Hydrogen at the focus of a hard half spheroid

Let r₁ and r₂ be the distances from z = −0.5 and z = 0.5 on the axis. An electron is kept to r₁ + r₂ < 2 and z > 0, with ψ = 0 on the boundary and H = −½∇² − 1/r₂, in atomic units. Enclose E, the lowest level with L_z = 2, in the 3D continuum.

Bounds are rounded outwards (lower ones down, upper ones up), as are the least and greatest ratios before they are added. Gaps come from the printed numbers.

Removing the wall gives E ≥ −1/18. The ball of radius 0.5 about the nucleus fits inside, so a local-energy bound in it gives E ≤ 63.17. The ball of radius 1 contains the cavity, so a local-energy bound in it gives E ≥ 14.96746.

With ξ, η = (r₁ ± r₂) and ψ = (x + iy)² f(ξ)g(η), 2r₁r₂(H − ε)ψ/ψ = α(ξ) + β(η), where
  αf = (1 − ξ²)f″ − 6ξf′ − (½εξ² + ξ)f,
  βg = (η² − 1)g″ + 6ηg′ + (½εη² − η)g.
For positive f and g that vanish at the wall, min α + min β ≥ 0 proves E ≥ ε, and max α + max β ≤ 0 proves E ≤ ε, since (H − ε)ψ/ψ then has one sign (Barta). Put ξ = 1 + t in f and η = 1 − t in g, with derivatives in t from now on. When a quotient's numerator and denominator are expanded in t^j(1 − t)^(n − j), it is a weighted mean of the ratios of their coefficients.

At ε = 27:
  αf = −(2t + t²)f″ − (6 + 6t)f′ − (14.5 + 28t + 13.5t²)f, and a finite α needs f″(1) = −4f′(1),
  f = (1 − t)(25 + t − 25t² + 5t³ + 6t⁴ − 2t⁵) = 25 − 24t − 26t² + 30t³ + t⁴ − 8t⁵ + 2t⁶,
  α = (−218.5 − 10.5t + 165t² + 14t³ + 34.5t⁴ − 74.5t⁵ − 25t⁶ + 27t⁷)/(25 + t − 25t² + 5t³ + 6t⁴ − 2t⁵),
  with ratios −218.5/25 ≈ −8.740, −1540/176 ≈ −8.750, −4486.5/506 ≈ −8.867, −6966/770 ≈ −9.047, −6117/671 ≈ −9.116, −2983/336 ≈ −8.878, −782/90 ≈ −8.689, −88/10 ≈ −8.800.
  βg = −(2t − t²)g″ − (6 − 6t)g′ + (12.5 − 26t + 13.5t²)g, and a finite β needs g″(1) = 0,
  g = (1 − t)(2 + 3t − t³) = 2 + t − 3t² − t³ + t⁴,
  β = (19 + 33.5t − 15t² − 8t³ + 26t⁴ − 13.5t⁵)/(2 + 3t − t³),
  with ratios 19/2 ≈ 9.500, 128.5/13 ≈ 9.885, 309/32 ≈ 9.656, 338/37 ≈ 9.135, 194/20 ≈ 9.700, 42/4 ≈ 10.500.
Since −9.12 + 9.13 > 0, E ≥ 27.

At ε = 29:
  αf = −(2t + t²)f″ − (6 + 6t)f′ − (15.5 + 30t + 14.5t²)f,
  f = (1 − t)(9 + 2t − 8t² − 4t³ + 7t⁴ − 2t⁵) = 9 − 7t − 10t² + 4t³ + 11t⁴ − 9t⁵ + 2t⁶,
  α = (−97.5 − 57t + 197.5t² − 87t³ + 1.5t⁴ + 11t⁵ − 41.5t⁶ + 29t⁷)/(9 + 2t − 8t² − 4t³ + 7t⁴ − 2t⁵),
  with ratios −97.5/9 ≈ −10.833, −739.5/65 ≈ −11.377, −2192/193 ≈ −11.358, −3367/301 ≈ −11.186, −2924/266 ≈ −10.992, −1434/134 ≈ −10.701, −400/36 ≈ −11.111, −44/4 ≈ −11.000.
  βg = −(2t − t²)g″ − (6 − 6t)g′ + (13.5 − 28t + 14.5t²)g,
  g = (1 − t)(2 + 3t − t³) = 2 + t − 3t² − t³ + t⁴,
  β = (21 + 32.5t − 19t² − 6t³ + 28t⁴ − 14.5t⁵)/(2 + 3t − t³),
  with ratios 21/2 ≈ 10.500, 137.5/13 ≈ 10.577, 321/32 ≈ 10.031, 342/37 ≈ 9.243, 194/20 ≈ 9.700, 42/4 ≈ 10.500.
Since −10.70 + 10.58 < 0, E ≤ 29.

Polynomials fitted to flatten α and β do better, and are checked exactly. Numerical solutions guide the fits and each ε. The ranges are taken at ε ≈ E, and gaps are relative to the rise 27.8 above the free level. Degrees 2 and 3 gave no enclosure.
degree | range of α | range of β | lower | upper | relative gap | seconds
4 | 0.54 | 0.57 | 27.0 | 28.4 | 0.050 | 0.1
6 | 0.015 | 0.0058 | 27.730 | 27.753 | 8.3e-4 | 0.1
8 | 2.3e-4 | 2.7e-4 | 27.74071 | 27.74126 | 2.0e-5 | 0.2
11 | 2.7e-7 | 1.8e-6 | 27.7409808 | 27.7409831 | 8.3e-8 | 0.2
15 | 4.0e-12 | 3.4e-9 | 27.7409819171 | 27.7409819208 | 1.3e-10 | 0.3
α and β approach the separation constants −9.729 and 9.729 (uncertified).

Varying the wall's ξ:
wall's ξ | lower | upper
1.7 | 43.156433 | 43.156434
2 | 27.740981 | 27.740982
2.4 | 17.630032 | 17.630033
2.8 | 12.251297 | 12.251298